Testing the textbook uncertainty estimate for a quartic-plus-octic potential in two dimensions

(a) A particle in two dimensions has H = −∇² + V with V = 2r⁸ − r⁴ (ħ²/2m = 1). E₀ is its lowest energy. The kinetic energy here is at least 1/⟨r²⟩. Let C be the minimum over s > 0 of F = 1/s² + V(s). Prove or refute the claim E₀ ≥ C.
(b) E₀ is its lowest energy with angular momentum ℓ = 2. The kinetic energy here is at least 9/⟨r²⟩. Let C be the minimum over s > 0 of F = 9/s² + V(s). The rest is as in (a).

Bounds, including those on C, are rounded outwards (lower ones down, upper ones up), and energy variances are rounded up. Gaps and percentages come from the rounded numbers as printed.

(a) The ground state has no node, so work among radial states. Here ∇²ψ = ψ″ + ψ′/r, with weight r.

Jensen's inequality would settle it if V were convex in r², but −r⁴ is concave in it. Here F = 2s⁸ − s⁴ + 1/s², and
  s²(F − 7/5) = 2s¹⁰ − s⁶ − 7s²/5 + 1 = (s² − 3/4)²(2s⁶ + 3s⁴ + 19s²/8 + 857/640) + (343/640)(s² − 19/28)² ≥ 0
while F(5/6) = 390625/839808 − 625/1296 + 36/25 < 1.423. So C is at most that, and at least 7/5 = 1.4.

For real W(r), integrating ‖ψ′ + Wψ‖² by parts gives H = A†A + U, with A = d/dr + W and U = V + div W − W², where div W = W′ + W/r (it is enough to treat ψ that vanish near r = 0). As A†A ≥ 0, E₀ ≥ inf U, and a number lies under U if the difference can be written with no negative term. With W = br⁴ + ar, U = (2 − b²)r⁸ − 2abr⁵ − r⁴ + 5br³ − a²r² + 2a, and inf U is largest near a = 1.46 and b = 1.02. For W = r⁴ + 22r/15,
  div W = 5r³ + 44/15 and W² = r⁸ + 44r⁵/15 + 484r²/225
  U = r⁸ − 44r⁵/15 − r⁴ + 5r³ − 484r²/225 + 44/15
  U − 128/45 = (r − 1)²[(r − 2/5)²(r⁴ + 629r³/225 + 151r²/36 + 35r/9 + 5/9) + 3929r⁴/4500 + 409r³/5625] + r⁷/225 ≥ 0
so E₀ ≥ 128/45 > 2.844. That exceeds C, so the claim is true here.

Upper bound. The mean energy of any trial state is at least E₀. The state ψ = e^(−ar²/2) has ⟨rⁿ⁺²⟩/⟨rⁿ⟩ = (n + 2)/(2a), and kinetic energy a. So ⟨H⟩ = a + 48/a⁴ − 2/a², which has a minimum near a = 2.76, and a = 3 gives E₀ ≤ 3 + 16/27 − 2/9 = 91/27 < 3.371.

A more flexible state does better. Take ψ = (1 + 2r²)φ with φ = e^(−2r²), so that ψ′/φ = −8r³. Averaging over the normalized φ², ⟨rⁿ⁺²⟩/⟨rⁿ⟩ = (n + 2)/8, so ⟨r²⟩ = 1/4, ⟨r⁴⟩ = 1/8, ⟨r⁶⟩ = 3/32, ⟨r⁸⟩ = 3/32, ⟨r¹⁰⟩ = 15/128 and ⟨r¹²⟩ = 45/256. Then
  norm = ⟨4r⁴ + 4r² + 1⟩ = 1/2 + 1 + 1 = 5/2
  kinetic = ⟨64r⁶⟩ = 6
  potential = ⟨8r¹² + 8r¹⁰ − 2r⁸ − 4r⁶ − r⁴⟩ = 45/32 + 15/16 − 3/16 − 3/8 − 1/8 = 53/32
and E₀ ≤ (6 + 53/32)/(5/2) = 49/16 < 3.063.

So 2.844 ≤ E₀ ≤ 3.063, a gap of 7.2% of the zero-point energy (3.06). Numerically (uncertified) E₀ ≈ 2.9376. On the same scale the lower bound misses it by 3.1%, and the upper bounds 3.371 and 3.063 by 14% and 4.1%. C ≈ 1.4034 lies below the numerical E₀ by 50% of that scale.

(b) Writing ψ = r²e^(2iθ)f(r) makes f a radial function in 6 dimensions, with ∇²f = f″ + 5f′/r and weight r⁵.

Jensen's inequality would settle it if V were convex in r², but −r⁴ is concave in it. Here F = 2s⁸ − s⁴ + 9/s², and
  s²(F − 59/6) = 2s¹⁰ − s⁶ − 59s²/6 + 9 = (s² − 13/12)²(2s⁶ + 13s⁴/3 + 145s²/24 + 1513/216) + (s² − 7/8)² + 29s²/10368 + 425/31104 ≥ 0
while F(1) = 2 − 1 + 9 = 10. So C is at most that, and at least 59/6 > 9.83.

Let E₁ be the next level in this sector. The harmonic potential V₀ = 16r² has levels eₙ = 4(4n + 6). Since
  V − V₀ + 84/5 = 2r⁸ − r⁴ − 16r² + 84/5 = 2(r⁴ − 7/4)² + 6(r² − 4/3)² + 1/120 ≥ 0
min–max gives E₁ ≥ 40 − 84/5 = 116/5. If E₁ ≥ ρ, then (H − E₀)(H − ρ) ≥ 0, so a state of mean energy η < ρ and variance σ² gives Temple's bounds η − σ²/(ρ − η) ≤ E₀ ≤ η.

For f = (1 + 2r²)φ with φ = e^(−3r²), (H − 14)f = (4r¹⁰ + 2r⁸ − 2r⁶ − 73r⁴ + 56r² − 2)φ. Averaging over the normalized φ², ⟨rⁿ⁺²⟩/⟨rⁿ⟩ = (n + 6)/12, so ⟨r²⟩ = 1/2, ⟨r⁴⟩ = 1/3, ⟨r⁶⟩ = 5/18, ⟨r⁸⟩ = 5/18, ⟨r¹⁰⟩ = 35/108, ⟨r¹²⟩ = 35/81, ⟨r¹⁴⟩ = 35/54, ⟨r¹⁶⟩ = 175/162, ⟨r¹⁸⟩ = 1925/972 and ⟨r²⁰⟩ = 1925/486. Then
  ‖f‖² = ⟨4r⁴ + 4r² + 1⟩ = 4/3 + 2 + 1 = 13/3
  (f, (H − 14)f) = ⟨8r¹² + 8r¹⁰ − 2r⁸ − 148r⁶ + 39r⁴ + 52r² − 2⟩ = 280/81 + 70/27 − 5/9 − 370/9 + 13 + 26 − 2 = 112/81
  ‖(H − 14)f‖² = ⟨16r²⁰ + 16r¹⁸ − 12r¹⁶ − 592r¹⁴ + 160r¹² + 500r¹⁰ + 5097r⁸ − 8168r⁶ + 3428r⁴ − 224r² + 4⟩ = 15400/243 + 7700/243 − 350/27 − 10360/27 + 5600/81 + 4375/27 + 8495/6 − 20420/9 + 3428/3 − 112 + 4 = 18011/162
so η = 14 + (112/81)/(13/3) = 5026/351 and σ² = (18011/162)/(13/3) − (112/351)² < 25.6. Thus E₀ ≥ 5026/351 − 25.6/(116/5 − 5026/351) > 11.43. That exceeds C, so the claim is true here.

So 11.43 ≤ E₀ ≤ 14.32, a gap of 22% of the height above the bottom of the well (13.2). Numerically (uncertified) E₀ ≈ 13.114. On the same scale the lower bound misses it by 13%, and the upper by 9.1%. C ≈ 9.887 lies below the numerical E₀ by 24% of that scale.